Three different atoms in a one-dimensional trap

Atoms A, B and C of masses 4, 2 and 3 move on a continuous line, each in a harmonic trap with ħ = ω = 1. Pairs repel by gδ(x − x′), with g(AB) = 5, g(AC) = 10 and g(BC) = 2. E is the lowest level of even parity of the internal motion, without the centre of mass's ½.

Bounds are rounded outwards (lower ones down, upper ones up). Gaps come from the printed numbers.

In mass-scaled coordinates this is a plane oscillator, where a pair of reduced mass μ makes a δ line of strength γ = g√μ: 5√(4/3) = 5.7735 for AB, 10√(12/7) = 13.093 for AC and 2√(6/5) = 2.1909 for BC. Each ordering fills a wedge of angle φ, with cos²φ = (4/3) × (12/7)/4² = 1/7 (67.792°) for BAC, cos²φ = (4/3) × (6/5)/2² = 2/5 (50.768°) for ABC and cos²φ = (12/7) × (6/5)/3² = 8/35 (61.439°) for ACB. Free levels are 1, 3, 3, 3, 5, 5, 5, 5, …, and hard cores on all three pairs give 1 + 180°/67.792° in BAC, so 1 ≤ E ≤ 3.656.

In the free state with (0, 0) quanta along and across AB, √π V = 5.7735 + 13.093 + 2.1909 ≈ 21.057, so first order estimates 1 + 21.057/√π = 12.880, beyond even the hard-core value.

Weinstein weakens each line by letting it act on only n Hermite modes. With G their free resolvent, each negative eigenvalue of 1/γ + G(ε) is a level lifted above ε. Take ε = 2.39 and the mode exp(−x²/2), which leaves 1.89 for the motion across. On one line G = Γ(−0.695)/2Γ(−0.195) = 0.3560. Between lines √π G = Σⱼ C(2j, j) 4⁻ʲ cos²ʲφ/(2j + 1 − ε):
AB and AC: −1/1.39 + (1/14)/0.61 + (3/392)/2.61 + (5/5488)/4.61 + 0.000114/6.61 + …, so the whole series gives G = −0.3381
AB and BC: −1/1.39 + (1/5)/0.61 + (3/50)/2.61 + (1/50)/4.61 + (7/1000)/6.61 + …, so G = −0.2047
AC and BC: −1/1.39 + (4/35)/0.61 + (24/1225)/2.61 + (32/8575)/4.61 + 0.000746/6.61 + …, so G = −0.2954.
On AB, AC and BC, 1/γ + G = [[0.1732 + 0.3560, −0.3381, −0.2047], [−0.3381, 0.0764 + 0.3560, −0.2954], [−0.2047, −0.2954, 0.4564 + 0.3560]], with eigenvalues −0.015, 0.814 and 0.975. Of one free level under 2.39, none can stay, so E ≥ 2.39. At 2.44, [[0.587, −0.318, −0.174], [−0.318, 0.490, −0.272], [−0.174, −0.272, 0.870]] lifts zero of one, too few.

Rayleigh–Ritz with polynomials in each wedge's polar coordinates gives upper bounds. Gaps are relative to the shift from 1, about 2.27.
n | trial functions | lower | upper | gap | time
1 | hard cores | 2.39 | 3.66 | 56% | 70 ms
2 | 19 | 3.229 | 3.282 | 2.3% | 80 ms
4 | 61 | 3.2679 | 3.2721 | 0.19% | 0.096 s
8 | 127 | 3.27127 | 3.27208 | 0.036% | 0.15 s
16 | 271 | 3.27186 | 3.27208 | 0.0097% | 0.28 s
32 | 433 | 3.272013 | 3.272071 | 0.0026% | 0.69 s
So 3.272013 ≤ E ≤ 3.272071. Eight modes give 2.311 without AB (whose trial ⟨V⟩ is 0.139), 2.162 without AC (whose trial ⟨V⟩ is 0.091) and 2.485 without BC (whose trial ⟨V⟩ is 0.283).

The same methods enclose the other low levels of this symmetry.
level | free | bounds (lower at n = 8) | all cores hard
second | 3 | [3.543295, 3.543298] | 1 + 180°/61.439° ≈ 3.930 in ACB
third | 3 | [4.151486, 4.151508] | 1 + 180°/50.768° ≈ 4.546 in ABC
fourth | 3 | [5.1722, 5.1755] | 3 + 180°/67.792° ≈ 5.655 in BAC
fifth | 5 | [5.513171, 5.513187] | 3 + 180°/61.439° ≈ 5.930 in ACB
sixth | 5 | [6.040776, 6.040783] | 1 + 360°/67.792° ≈ 6.310 in BAC

Scaling all couplings:
g(AB), g(AC), g(BC) | lower at n = 16 | upper
0.5, 1, 0.2 | 1.81993 | 1.82008
2.5, 5, 1 | 2.85836 | 2.85875
10, 20, 4 | 3.523686 | 3.523744
50, 100, 20 | 3.6345561 | 3.6345638